⁹⁴Zr in the d5/2–s1/2–d3/2–g7/2 shell model with a Gaussian force, spin 0

⁹⁴Zr is modelled as four neutrons outside an inert ⁹⁰Zr core, in the finite basis of the orbits 1d5/2, 2s1/2, 1d3/2 and 0g7/2 at ε = 0, 1.2, 2 and 2.2 MeV. They interact only through the force v exp(−r₁₂²/b²), for oscillator orbitals of length b, with v = −30 MeV in spin singlets and 0 MeV in triplets. Bound E, the lowest of the 28 levels with spin I = 0.

Bounds are rounded outwards (lower ones down, upper ones up). Gaps come from the printed numbers.

Some diagonal elements of the interaction V, in MeV:
d5/2–d5/2, J = 0, 2, 4: −1.49, −0.56, −0.28
d5/2–s1/2, J = 2, 3: −0.96, 0
d5/2–d3/2, J = 1…4: 0, −0.28, 0, −1.11
s1/2–s1/2, J = 0: −1.53
s1/2–d3/2, J = 1, 2: 0, −0.64
d3/2–d3/2, J = 0, 2: −0.99, −0.32
Between J = 0 pairs in d5/2, s1/2, d3/2, g7/2, V ≈ [−1.49, −0.60, −1.22, −0.48; −0.60, −1.53, −0.49, −0.21; −1.22, −0.49, −0.99, −0.39; −0.48, −0.21, −0.39, −1.33].

Average over all determinants of (d5/2)⁴. Pair counts times means of the unrounded V are 6·(−0.451) for d5/2–d5/2. With Σε = 0, this centroid, taken without regard to spin, is −2.71.

H is the sum over 6 pairs of V + (ε₁ + ε₂)/3, whose lowest eigenvalues are at least −2.583 (J = 0), −1.722 (J = 2), −1.036 (J = 4) and −0.419 (J = 0). So E ≥ 6·(−2.583) ≥ −15.50. By Yang's bound one pair state holds at most 4·18/(2·20) = 9/5 pairs, so filling the multiplets gives E ≥ (9/5)·(−2.583) + (21/5)·(−1.722) ≥ −11.89.

Minimizing ⟨H⟩ over two-body density matrices that obey necessary conditions gives a lower bound. Coupled to good angular momentum, the matrix has 94 entries, with ⟨I²⟩ = 0. D, Q and G require ⟨O†O⟩ ≥ 0 for O = aa, a†a† and a†a, and T1 and T2 require ⟨O†O + OO†⟩ ≥ 0 for a†a†a† and a†a†a, in blocks labelled by the rank of O. Where a row's optimum clearly violates a block not yet imposed, one is named.
conditions | blocks, largest size | E ≥ | gap | violated eigenvalue | time
D | 7, 8 | −11.656 | 335% | G(1): −0.85 | 30 ms
DQ | 14, 8 | −11.656 | 335% | G(1): −0.85 | 50 ms
DG | 15, 13 | −4.844 | 3.7% | T2(1/2): −0.014 | 0.1 s
DQG | 22, 13 | −4.844 | 3.7% | T2(1/2): −0.014 | 0.1 s
+T1 | 31, 28 | −4.844 | 3.7% | T2(1/2): −0.014 | 0.4 s
+T2 | 41, 89 | −4.780 | 0.58% | – | 4 s
From above, seniority 0 (9 states, 8 ms) gives −4.742 and diagonalization (565 states, 20 ms) gives −4.768. So −4.780 ≤ E ≤ −4.768 MeV, with the lower bound from the +T2 row, whose own certificate isn't printed. Gaps to that upper bound are shares of 2.058 MeV, the trial state's gain below the centroid.

In the trial state, the DQG certificate's squares make up its gap of 0.076 MeV (D 62%, G 38%). Of its 8 G blocks, these matter most. Listed, from unrounded values, are the lowest eigenvalue at the DQ optimum, the MeV lost if the block is dropped, its squares' value in the trial state, and the main transitions in its leading square (where that is well determined).
block | eigenvalue | loss | value | transitions
(1) | −0.85 | 3.0 | 0.01 | –
(3) | −0.61 | 0.51 | 0.005 | 27% g7/2→s1/2, 18% g7/2→d3/2, 17% d3/2→d3/2
(2) | −0.61 | 0.056 | 0.01 | 40% d3/2→d5/2, 28% g7/2→d5/2, 12% s1/2→d5/2
(4) | −0.36 | 0.0071 | <0.001 | 57% g7/2→d5/2, 24% d3/2→d5/2, 9% g7/2→s1/2

The orbits' occupations (uncertified), and the number of pairs in the fullest J = 0 state:
optimum | d5/2 | s1/2 | d3/2 | g7/2 | pairs
DQ | 1.99 | 0.85 | 0.61 | 0.55 | 4.62
DQG | 3.39 | 0.27 | 0.28 | 0.06 | 1.48
+T1 | 3.39 | 0.27 | 0.28 | 0.06 | 1.48
+T2 | 3.39 | 0.27 | 0.28 | 0.05 | 1.48
seniority 0 | 3.37 | 0.29 | 0.29 | 0.05 | 1.51
diagonalization | 3.39 | 0.28 | 0.28 | 0.05 | 1.49

The lowest level of each of these spins, with the same H, has these two lower bounds and upper bound:
I | DQG | +T2 | E ≤
0 | −4.85 | −4.78 | −4.76
2 | −4.66 | −4.52 | −3.80
4 | −4.08 | −3.78 | −3.24
6 | −3.00 | −2.57 | −1.62
8 | −1.42 | −0.83 | −0.57
10 | 0.97 | 1.78 | 1.79
Above the I = 0 level, I = 2 lies at 0.24 to 0.98, I = 4 lies at 0.98 to 1.54 and I = 6 lies at 2.19 to 3.16 MeV, and I = 8 and 10 lie above it too.